Replacing the long-range repulsion in an acyclic C₁₁H₁₃ radical by a short-range lower bound

The molecule is C₁₁H₁₃, with the SMILES [CH2]C=CC(C=C)=CC=CC=C. Its 11 carbons, numbered in that order, have one π orbital each, and the 10 bonds are 1–2–3–4–5–6, 7–8–9–10–11 and 4–7. The Hamiltonian is H = −t Σ hᵢⱼ + U Σ nᵢ↑nᵢ↓ + Σ Vᵢⱼ(nᵢ − 1)(nⱼ − 1), where hᵢⱼ = Σσ (c†ᵢσ cⱼσ + h.c.) hops along a bond. Here t = 2.4 eV and U = 11.26 eV. The geometry is idealized as flat, with bonds of 1.4 Å and 120° angles; 1–2–3–4, 2–3–4–5, 7–4–5–6, 3–4–7–8, 4–7–8–9, 7–8–9–10 and 8–9–10–11 are trans. The last sum has each pair of atoms once. At r Å apart, Vᵢⱼ is Ohno's form U/√(1 + (Ur/14.4)²) rounded to 0.01 eV, which at the shortest distances gives 7.59 eV at 1.40 Å, 5.25 eV at 2.425 Å and 4.68 eV at 2.80 Å.

E₀ is the lowest energy of this finite Pariser–Parr–Pople model with 11 π electrons. How much of the repulsion can a short-range model keep, while staying below it as an operator?

Bounds are rounded outwards (lower ones down, upper ones up), and the uniform repulsion W is rounded down. Errors come from the printed numbers.

Up to one-body terms the repulsion is ½Σᵢⱼ Vᵢⱼnᵢnⱼ, with Vᵢᵢ = U. Some of its rows are:
atom 1: 11.26, 7.59, 5.25, 3.67, 2.87, 2.77, 3.28, 2.51, 2.20, 1.82, 1.63
atom 2: 7.59, 11.26, 7.59, 5.25, 3.67, 3.28, 4.68, 3.28, 2.77, 2.20, 1.92
atom 3: 5.25, 7.59, 11.26, 7.59, 5.25, 4.68, 5.25, 3.67, 2.87, 2.31, 1.95
atom 4: 3.67, 5.25, 7.59, 11.26, 7.59, 5.25, 7.59, 5.25, 3.67, 2.87, 2.31
atom 5: 2.87, 3.67, 5.25, 7.59, 11.26, 7.59, 5.25, 4.68, 3.28, 2.77, 2.20
atom 6: 2.77, 3.28, 4.68, 5.25, 7.59, 11.26, 3.67, 3.28, 2.51, 2.20, 1.82

Put xᵢ = nᵢ − 1, so that Σxᵢ = 0; all eigenvalues below are on such neutral vectors. If V − W is positive semidefinite on them, dropping ½x·(V − W)x can only lower the energy. This is Onsager's argument, and it leaves the repulsion W and a one-body potential. The simpler model's ground state, tried in the full H, also gives an upper bound. A uniform on-site W can be as large as V's least eigenvalue, 1.863 eV, whose charge pattern is (0.06, −0.23, 0.39, −0.63, 0.38, −0.17, 0.40, −0.24, 0.08, −0.01, −0.01). With W = 1.86 eV, the dropped term's mean in H's numerical ground state is spread over V's eigenvectors as follows.

eigenvalue v | ⟨x²⟩ along it | ½(v − 1.86)⟨x²⟩
1.863 | 0.6795 | 0.001
2.503 | 0.6133 | 0.197
2.862 | 0.5549 | 0.278
3.083 | 0.5496 | 0.336
3.858 | 0.5169 | 0.516
4.933 | 0.3655 | 0.562
6.796 | 0.2301 | 0.568
10.435 | 0.1253 | 0.537
13.559 | 0.0811 | 0.474
20.544 | 0.0434 | 0.405

A small semidefinite program then chooses, for each of three ranges, a W that is positive semidefinite on neutral vectors and makes that mean nearly least, and V − W ⪰ 0 is checked exactly after rounding. The table has each entry where some W isn't 0.

atom or pair | V | W on-site | W up to one bond | W up to two bonds
1 | 11.26 | 5.70 | 6.03 | 8.49
2 | 11.26 | 0.30 | 4.50 | 6.33
3 | 11.26 | 3.27 | 3.90 | 5.45
4 | 11.26 | 0.13 | 3.26 | 5.16
5 | 11.26 | 1.94 | 4.41 | 5.58
6 | 11.26 | 3.72 | 6.24 | 6.61
7 | 11.26 | 3.05 | 4.09 | 4.62
8 | 11.26 | 1.48 | 4.12 | 4.61
9 | 11.26 | 3.23 | 2.88 | 6.96
10 | 11.26 | 1.22 | 5.41 | 7.62
11 | 11.26 | 5.20 | 7.21 | 8.58
1–2 | 7.59 | 0 | 1.94 | 3.99
2–3 | 7.59 | 0 | 0.99 | 2.64
3–4 | 7.59 | 0 | 1.02 | 1.90
4–5 | 7.59 | 0 | 0.85 | 2.22
4–7 | 7.59 | 0 | 0.84 | 1.66
5–6 | 7.59 | 0 | 1.93 | 2.79
7–8 | 7.59 | 0 | 1.33 | 1.62
8–9 | 7.59 | 0 | 0.78 | 2.46
9–10 | 7.59 | 0 | 0.85 | 3.77
10–11 | 7.59 | 0 | 3.06 | 4.53
1–3 | 5.25 | 0 | 0 | 1.45
2–4 | 5.25 | 0 | 0 | 0.30
3–5 | 5.25 | 0 | 0 | 0.17
3–7 | 5.25 | 0 | 0 | 0.25
4–6 | 5.25 | 0 | 0 | 0.77
4–8 | 5.25 | 0 | 0 | 0.41
5–7 | 5.25 | 0 | 0 | 0.23
7–9 | 5.25 | 0 | 0 | 0.72
8–10 | 5.25 | 0 | 0 | 0.74
9–11 | 5.25 | 0 | 0 | 2.09

Each interacting model's energy is certified by Barta's inequality in Lieb's cone of spin-reflection-positive states, in about 3.2 s. The best determinant found gives −20.527 eV, which is 1.463 eV above the last row's upper bound. Errors are measured from that bound, as shares of this correlation energy.

W | largest eigenvalue of V − W | dropped term's mean in H's state | Σ⟨nᵢ↑nᵢ↓⟩ in the simpler model | E₀ ≥ | E₀ ≤ | lower bound's error
none (Hartree) | 20.54 | 7.372 | 2.70 | −31.367 | −19.598 | 641%
uniform on-site | 18.68 | 3.874 | 2.34 | −26.677 | −20.858 | 320%
on-site | 17.95 | 2.694 | 2.15 | −25.229 | −21.220 | 221%
up to one bond | 13.37 | 1.362 | 2.04 | −23.521 | −21.771 | 105%
up to two bonds | 7.23 | 0.722 | 1.96 | −22.761 | −21.934 | 53%
all of V | 0.00 | 0.000 | 1.88 | −21.991 | −21.990 | –

Cutting V off in the fluctuations x, while keeping the one-body potential, isn't safe. Taking U alone or U and the bonds' Vᵢⱼ as W leaves least eigenvalues of −9.40 and −9.92 eV in V − W, and gives energies of about −12.544 and −24.698 eV, the first of which is above E₀.